Ground state of 5 particles with the Coulomb repulsion 1/r on an open cylinder

5 identical classical particles lie on the cylinder ρ = 1, 0 ≤ z ≤ 2 (ρ is the distance from the z axis). Each of the 10 pairs adds v = 1/r, with r the straight-line distance. Enclose the lowest energy E₀ over all configurations.

Bounds are rounded outwards (lower ones down, upper ones up). Gaps come from the printed bounds.

The tangent in r² at r = 2.24 gives v ≥ 0.66964 − 0.044487r² (rounded outwards). All points lie in a ball of squared radius 2, so Σ_pairs r² ≤ 50, and E₀ ≥ 4.472. A regular 5-gon at ρ = 1 has the distances 1.176, 1.902. Unrounded, they give v = 0.851, 0.526, so E₀ ≤ 6.89.

The best of 600 numerical descents (point group Cs), with its particles grouped by place on the meridian, and with distances and energies from the unrounded positions:
particles | ρ | z | azimuths φ (°) | nearest r | Σv within
2 | 1 | 0 | 37 209 | 1.995 | 0.5013
3 | 1 | 2 | 0 123 247 | 1.67 to 1.76 | 1.7345
Pairs between rows add 2.4973. The total, verified and rounded up, gives E₀ ≤ 4.734.

Let K(x, x′) = Σ_m K_m(s, s′) cos m(φ − φ′), s being the place on the meridian. If each K_m is a positive semidefinite form in a few functions of s, then Σ_ij K, with i = j included, is a sum of squares. Subtracting it and sharing the one-body terms among the pairs gives E₀ ≥ 10 min [v − 2K(x, x′) + W(x) + W(x′)] with W = −K(x, x)/4. With functions adapted to the trial configuration above, a semidefinite program picks K at sampled positions, and the minimum is then bounded rigorously on small cells that cover all positions. Its dual, the relaxed optimum, is a pair distribution that no configuration need have. The table gives its (uncertified) particle count and mean z in zones cut midway between the rows above. Gaps are relative to 5a|v′(a)| = 2.84, with a = 1.76 the median nearest distance.
functions for m = 0, 1, … | relaxed optimum | lower bound | gap | seconds
2 1 | 2.49 at 0.01, 2.51 at 1.99 | 3.943 | 28% | 7.0
3 2 1 | 2.51 at ≈0, 2.49 at 2 | 4.635 | 3.5% | 7.4
4 3 2 2 | 2.5 at ≈0, 2.5 at 2 | 4.636 | 3.5% | 5.5
6 4 4 3 2 1 | 2.5 at ≈0, 2.5 at 2 | 4.639 | 3.3% | 6.1
7 6 6 5 5 4 3 1 | 2.5 at ≈0, 2.5 at 2 | 4.640 | 3.3% | 7.5

Of the best kernel's gap of 0.094 (with shares from unrounded values), 91% is the trial's Σ_ij K, led by m = 0 (70%), m = 2 (12%) and m = 4 (7%). Passing from sampled positions to whole cells loses under 1%, and the rest is pairs above the minimum.

The number n of particles with z < 1 is 2 in the trial and 2.5 in the best kernel's relaxed optimum. Once n is fixed, pairs with two, one or no particles there can have separate minima. For n = 2 a new kernel gives 1 × 0.361173 + 6 × 0.462537 + 3 × 0.525358 ≥ 4.712. One more kernel is made for n = 0 to 1 together and one for n = 3 to 5 together (17 s in all), and each n takes the best bound from any kernel, the earlier ones included:
n | E, at least
0 | 5.561
1 | 5.129
2 | 4.712
3 | 4.709
4 | 5.034
5 | 5.260
Bounds above 4.734 rule out all but n = 2 and 3 for a ground state. In all, 4.709 ≤ E₀ ≤ 4.734, a gap of 0.88% against the tangent's 9.2%.